The best order of 5 unequal screened charges in a linear harmonic trap

5 classical particles move on the x axis: 2 of kind A (charge q = 1, trap energy 0.5x²), 1 of kind B (charge q = 3, trap energy 0.5x²), 1 of kind C (charge q = 4, trap energy 0.5x²) and 1 of kind D (charge q = 6, trap energy 0.5x²). A pair at distance r adds qq′ exp(−r)/r. Find the order in the ground state, and enclose its energy E₀.

Bounds, including the cost of other orders, are rounded outwards (lower ones down, upper ones up), and the closest rival's energy down and its slack up. Percentages come from the printed bounds.

Clusters first. Write each trap energy as kx²/2. The k total 5, so Lagrange's identity bounds the trap energy below by Σ_pairs kk′r²/10, and each pair can be minimized alone.
pair | number | energy | best r | minimum
AA | 1 | (1/10)r² + exp(−r)/r | 1.428 | 0.3718
AB | 2 | (1/10)r² + 3 exp(−r)/r | 1.876 | 0.5969
AC | 2 | (1/10)r² + 4 exp(−r)/r | 2.007 | 0.6706
AD | 2 | (1/10)r² + 6 exp(−r)/r | 2.2 | 0.7862
BC | 1 | (1/10)r² + 12 exp(−r)/r | 2.552 | 1.0177
BD | 1 | (1/10)r² + 18 exp(−r)/r | 2.77 | 1.1745
CD | 1 | (1/10)r² + 24 exp(−r)/r | 2.931 | 1.2959
So E₀ ≥ 7.96. The sum of a triple's three such pair energies has the minimum (certified as below) AAB 1.855 (×1), AAC 2.010 (×1), AAD 2.250 (×1), BAC 2.564 (×2), BAD 2.834 (×2), CAD 3.022 (×2), CBD 4.447 (×1). Each pair lies in 3 triples, and dividing the total by 3 gives E₀ ≥ 9.13. The 5 clusters of 4, divided by 3, give 10.38.

In a fixed order each pair energy is convex in x′ − x, so it lies above its tangent at trial positions, a constant force qq′ e⁻ʳ(1 + r)/r². The particles then decouple. With G the net force on one from the others, minimizing kx²/2 − Gx gives E ≥ E_trial − Σ (kx − G)²/(2k) for that whole order. Take CBAAD at −2.49, −0.84, 0.15, 0.84, 2.33. For each later particle, a row gives the distance, the pair energy and the force on that particle.
C₁ | 1.65, 1.39673, 2.2432 | 2.64, 0.10812, 0.1491 | 3.33, 0.04299, 0.0559 | 4.82, 0.04017, 0.0485
B₂ | 0.99, 1.12599, 2.2634 | 1.68, 0.33281, 0.5309 | 3.17, 0.23851, 0.3137
A₃ | 0.69, 0.72692, 1.7804 | 2.18, 0.31112, 0.4538
A₄ | 1.49, 0.90754, 1.5166
particle | G | kx | slack
C₁ | −2.4967 | −2.49 | 2.24×10⁻⁵
B₂ | −0.8648 | −0.84 | 0.000308
A₃ | 0.1783 | 0.15 | 0.000400
A₄ | 0.8506 | 0.84 | 5.62×10⁻⁵
D₅ | 2.3326 | 2.33 | 3.38×10⁻⁶
The rows' pair energies sum to 1.58801 + 1.69731 + 1.03804 + 0.90754, and the trap adds 6.53135. The minimum for CBAAD is therefore in [11.76146, 11.76226].

trial for CBAAD | lower | upper | gap/E₀
equal spacing 1.2 from −2.4, matched to the equilibrium | −12 | 14 | 221%
equilibrium rounded to 0.1 | 11.05 | 11.81 | 6.5%
equilibrium rounded to 0.01 | 11.76146 | 11.76226 | 0.0068%
equilibrium rounded to 0.001 | 11.7621657 | 11.7621683 | 2.2×10⁻⁵%
Measured from the final upper bound, the cluster bounds leave 32%, 22% and 12%.

The closest rival, CAABD, taken at −2.22, −0.92, −0.23, 0.76, 2.61, has the unbalanced forces 0.002, 0.028, −0.007, −0.049, 0.026, so it can't go below its energy less its slack, 11.8550 − 0.0020 = 11.853. Certifying all 30 orders (up to reflection) at their equilibria, in interval arithmetic, took 0.04 s. The table has the lowest 14 and the highest two.
rank | order | spacings | E, at least
1 | CBAAD | 1.65, 0.99, 0.69, 1.49 | 11.7621678
2 | CAABD | 1.30, 0.69, 0.99, 1.86 | 11.8549
3 | CABAD | 1.31, 0.98, 0.99, 1.50 | 12.021
4 | BCAAD | 1.62, 1.10, 0.69, 1.49 | 12.227
5 | BAACD | 1.17, 0.68, 1.08, 1.98 | 12.441
6 | BACAD | 1.18, 1.07, 1.09, 1.50 | 12.642
7 | BDAAC | 1.79, 1.25, 0.69, 1.30 | 13.07
8 | BAADC | 1.17, 0.68, 1.24, 1.94 | 13.19
9 | BADAC | 1.18, 1.23, 1.23, 1.31 | 13.61
10 | ACABD | 1.12, 1.11, 0.99, 1.84 | 13.64
11 | ABACD | 1.03, 1.01, 1.09, 1.96 | 13.79
12 | ACBAD | 1.10, 1.45, 0.97, 1.49 | 14.00
13 | ABCAD | 1.01, 1.44, 1.07, 1.49 | 14.18
14 | ADABC | 1.26, 1.28, 1.00, 1.62 | 14.29
29 | ABCDA | 0.98, 1.41, 1.73, 1.22 | 17.26
30 | ABDCA | 0.97, 1.58, 1.72, 1.06 | 17.62
The first equilibrium's energy is at most 11.7621679. So 11.7621678 ≤ E₀ ≤ 11.7621679, and the ground state is CBAAD. Any inequivalent order costs at least 0.092 more, about 0.78% of E₀.